Which solvable potential comes closest to the exponential-cosine screened Coulomb potential in two dimensions?

In the continuum in two dimensions, H = −½∇² + V(r) in atomic units, with V(r) = −e^(−0.005r) cos(0.005r)/r. With n radial nodes, bound the levels (n = 0, |m| = 1), (n = 1, m = 0), (n = 0, |m| = 2) and (n = 1, |m| = 1) by pointwise comparison with solvable potentials. Errors, in brackets, are relative to the binding energy.

Bounds are rounded outwards (lower ones down, upper ones up); bounds on U − W may have an extra margin. Errors and the gap come from the printed numbers.

Let U be V plus the centrifugal term. If U − W ≥ c everywhere, min–max puts each level above c plus W's level, and U − W ≤ c puts it below. Each c is proved in interval arithmetic, for rounded parameters. Only some of the forms tried are listed. On each side the last is the best, leaving aside any that barely improves on a simpler one or whose fitted range far exceeds the state's radius. Errors are measured from the middle of the node count's interval.

For n = 0, |m| = 1, U = −e^(−0.005r) cos(0.005r)/r + 0.375/r², and a validated node count gives −0.217222686 < E < −0.217222685.
- The Coulomb form, W = ½[s(s − 1)/r² − b/r], has the level ½[−b²/(2n + 2s)²]. With s = 1.5 and b = 2: W = 0.375/r² − 1/r and U − W ≥ 0, tightest at r = ∞. Adding ½[−(2/3)²] ≈ −0.22222 gives E ≥ −0.2223 (2.3%).
- Kratzer, with s = 1.49 and b = 1.97: W = 0.36505/r² − 0.985/r and U − W ≥ −0.00066, tightest at r ≈ 1.3. Adding ½[−(1.97/2.98)²] ≈ −0.21851 gives E ≥ −0.2192 (0.91%).
- The oscillator form, W = ½[s(s − 1)/r² + b²r²], has the level ½[b(4n + 2s + 1)]. With s = 1.5 and b = 0.126: W = 0.375/r² + 0.007938r² and U − W ≤ −0.3719, tightest at r ≈ 4.0. Adding ½[0.126·4] ≈ 0.2520 gives E ≤ −0.119 (45%).
- Coulomb, with s = 1.5 and b = 2: W = 0.375/r² − 1/r and U − W ≤ 0.005000001, tightest at r = 0. Adding ½[−(2/3)²] ≈ −0.222222222 gives E ≤ −0.21722222 (0.00021%).
- From above, the search found no gain from moving s away from 1.5 in the Coulomb and oscillator forms.
The gap is 0.91%. This is how far the two best curves lie from U:
r | 0.76 | 1.5 | 2.8 | 4.5 | 6.8
probability inside r | 2% | 14% | 51% | 85% | 98%
Kratzer, below | 0.00315 | 0.00008 | 0.00157 | 0.00282 | 0.00367
Coulomb, above | 3×10⁻⁸ | 9×10⁻⁸ | 3×10⁻⁷ | 8×10⁻⁷ | 2×10⁻⁶

For n = 1, m = 0, U = −e^(−0.005r) cos(0.005r)/r − 0.125/r², and a validated node count gives −0.217222825 < E < −0.217222824.
- Coulomb, with s = 0.5 and b = 2: W = −0.125/r² − 1/r and U − W ≥ 0, tightest at r = ∞. Adding ½[−(2/3)²] ≈ −0.22222 gives E ≥ −0.2223 (2.3%).
- Coulomb, with s = 0.5 and b = 2: W = −0.125/r² − 1/r and U − W ≤ 0.005000001, tightest at r = 0. Adding ½[−(2/3)²] ≈ −0.222222222 gives E ≤ −0.21722222 (0.00028%).

For n = 0, |m| = 2, U = −e^(−0.005r) cos(0.005r)/r + 1.875/r², and a validated node count gives −0.07500267 < E < −0.07500266.
- Coulomb, with s = 2.5 and b = 2: W = 1.875/r² − 1/r and U − W ≥ 0, tightest at r = ∞. Adding ½[−(2/5)²] ≈ −0.08000 gives E ≥ −0.0800 (6.7%).
- Kratzer, with s = 2.44 and b = 1.9: W = 1.7568/r² − 0.95/r and U − W ≥ −0.00029, tightest at r ≈ 4.7. Adding ½[−(1.9/4.88)²] ≈ −0.07579 gives E ≥ −0.0761 (1.5%).
- Oscillator, with s = 2.5 and b = 0.0363: W = 1.875/r² + 0.000658845r² and U − W ≤ −0.15945, tightest at r ≈ 9.1. Adding ½[0.0363·6] ≈ 0.10890 gives E ≤ −0.0505 (33%).
- Coulomb, with s = 2.5 and b = 2: W = 1.875/r² − 1/r and U − W ≤ 0.005, tightest at r = 0. Adding ½[−(2/5)²] ≈ −0.08000000 gives E ≤ −0.0750000 (0.0036%).

For n = 1, |m| = 1, U = −e^(−0.005r) cos(0.005r)/r + 0.375/r², and a validated node count gives −0.07500380 < E < −0.07500379.
- Coulomb, with s = 1.5 and b = 2: W = 0.375/r² − 1/r and U − W ≥ 0, tightest at r = ∞. Adding ½[−(2/5)²] ≈ −0.08000 gives E ≥ −0.0800 (6.7%).
- Kratzer, with s = 1.47 and b = 1.95: W = 0.34545/r² − 0.975/r and U − W ≥ −0.00029, tightest at r ≈ 2.4 and ∞. Adding ½[−(1.95/4.94)²] ≈ −0.07791 gives E ≥ −0.0782 (4.3%).
- The Eckart form, W = ½[s(s − 1)α²/sinh²(αr) − bα coth(αr)], has the level ½[−b²/(2n + 2s)² − α²(n + s)²] if b > 2α(n + s)². With α = 0.0051, s = 1.5 and b = 2: W = 0.00000975375/sinh²(0.0051r) − 0.0051 coth(0.0051r) and U − W ≥ 0.0032781, tightest at r = 0. Adding ½[−(2/5)² − 0.01275²] ≈ −0.08008 gives E ≥ −0.0769 (2.5%).
- Oscillator, with s = 1.5 and b = 0.0153: W = 0.375/r² + 0.000117045r² and U − W ≤ −0.08745, tightest at r ≈ 16. Adding ½[0.0153·8] ≈ 0.06120 gives E ≤ −0.0262 (65%).
- Coulomb, with s = 1.5 and b = 2: W = 0.375/r² − 1/r and U − W ≤ 0.005, tightest at r = 0. Adding ½[−(2/5)²] ≈ −0.08000000 gives E ≤ −0.0750000 (0.0051%).

By these comparisons, the step from (n = 1, m = 0) up to (n = 0, |m| = 1) is between −0.0020 and 0.0051, which leaves their order open.